Bounds on the addition energy of a seven-site cluster with 15 bonds in the Hubbard model

The seven sites have one orbital each, and the 15 bonds are 1–2–…–7, 1–4, 1–6, 2–5, 2–7, 3–5, 3–6, 3–7, 4–7 and 5–7. The Hamiltonian is H = −t Σ hᵢⱼ + U Σ nᵢ↑nᵢ↓, where hᵢⱼ = Σσ (c†ᵢσ cⱼσ + h.c.) hops along a bond. Here t = 1 and U = 3, so energies are in units of t.

E(N) is the lowest energy of this finite lattice model with N electrons and any spin. We bound Δ = E(10) + E(8) − 2E(9).

Bounds are rounded outwards (lower ones down, upper ones up). Differences and percentages come from the printed numbers.

The one-electron levels are −4.4117, −0.4717, 0 (twice), 1 (twice) and 2.8834, so nine free electrons leave an open shell, with one in the two orbitals at 1.

energy | N = 8 | N = 9 | N = 10 | second difference
free electrons | −9.7668 | −8.7668 | −7.7668 | 0.0000
least interaction energy | 3 | 6 | 9 | 0
best determinant found (upper bounds) | −2.939 | −0.476 | 2.095 | 0.108
Lanczos vector (upper bounds) | −3.103 | −0.702 | 1.916 | 0.217

The Lanczos vectors have spins 2, 3/2 and 1. To prove Δ > 0, lower bounds on E(8) and E(10) must add up to more than 2×(−0.702) = −1.404. For each N we minimize ⟨H⟩ over moments for which ⟨A†B⟩ is a positive semidefinite matrix and ⟨A†(Σnᵢ − N)⟩ = 0, averaging over the 36 permutations of the sites that preserve H, and verify the dual solution in interval arithmetic. For N = 9 every multiplet has a member with total Sᶻ = ½, so that is fixed too. At odd N, operators that lead to an impossible sector are set to annihilate the state. Rung 0 draws A and B from 1, cᵢσ, nᵢ, nᵢ↑nᵢ↓, cᵢ↑cᵢ↓ and the spins Sᵢ, and each later rung adds a family, all together with adjoints, spin-rotated images and i ↔ j.

rung | added | most moments | seconds | E(8) ≥ | E(9) ≥ | E(10) ≥ | Δ ≥ | Δ ≤
0 | – | 68 | 0.1 | −5.389 | −2.389 | 1.233 | −2.752 | 3.591
1 | nᵢ↓cᵢ↑ on the 7 sites | 94 | 0.2 | −4.299 | −1.377 | 1.648 | −1.247 | 1.567
2 | Sᶻᵢcⱼ↑ + S⁻ᵢcⱼ↓ on the 15 bonds | 206 | 0.4 | −3.544 | −0.991 | 1.854 | −0.286 | 0.795
3 | Sᶻᵢcₖ↑ + S⁻ᵢcₖ↓ on the 6 pairs i, k two bonds apart | 287 | 0.8 | −3.361 | −0.829 | 1.897 | −0.060 | 0.471
4 | c†ⱼ↓cᵢ↑cᵢ↓ on the 15 bonds | 439 | 1.7 | −3.337 | −0.806 | 1.907 | −0.026 | 0.425
5 | nᵢcⱼ↑ on the 15 bonds | 614 | 2.9 | −3.286 | −0.771 | 1.915 | 0.033 | 0.355
6 | c†ᵢσ cⱼσ′ and cᵢσ cⱼσ′ on the 15 bonds | 652 | 3.4 | −3.280 | −0.766 | 1.915 | 0.039 | 0.345

Rung 5 is the first to prove Δ > 0. By the last, nine electrons are favoured over both 8 and 10 for every chemical potential between −0.702 + 3.280 = 2.578 and 1.915 + 0.702 = 2.617. The last brackets on the three energies are 0.177, 0.064 and 0.001 wide, which makes that on Δ 0.306 wide, or 141% of the trial states' |Δ|.

Rung 6 gives these bounds when it is told less about the sector.

rung 6 with | E(8) ≥ | E(9) ≥ | E(10) ≥ | Δ ≥ | Δ ≤
no condition on Sᶻ | −3.280 | −0.768 | 1.915 | 0.039 | 0.349
only ⟨Σnᵢ⟩ = N | −3.285 | −0.776 | 1.915 | 0.034 | 0.365

These are some of the last rung's uncertified moments, with the symmetry-averaged trial states' in brackets.

moment | N = 8 | N = 9 | N = 10
⟨n₁⟩ | 1.359 (1.369) | 1.516 (1.514) | 1.556 (1.556)
⟨n₂⟩ | 1.115 (1.009) | 1.304 (1.289) | 1.608 (1.608)
⟨n₃⟩ | 1.099 (1.202) | 1.191 (1.206) | 1.207 (1.206)
Σ⟨nᵢ↑nᵢ↓⟩ | 1.402 (1.398) | 2.223 (2.229) | 3.159 (3.159)

Around other electron numbers, rung 6 gives:

N | E(N) ≥ | E(N) ≤ | Δ ≥ | trial Δ | Δ ≤
5 | −8.125 | −8.104 | – | – | –
6 | −6.915 | −6.848 | 0.161 | 0.253 | 0.387
7 | −5.410 | −5.339 | 0.483 | 0.727 | 0.869
8 | −3.280 | −3.103 | 0.030 | 0.165 | 0.519
9 | −0.766 | −0.702 | 0.039 | 0.217 | 0.345
10 | 1.915 | 1.916 | 1.112 | 1.177 | 1.179
11 | 5.710 | 5.711 | 0.081 | 0.083 | 0.085
12 | 9.588 | 9.589 | – | – | –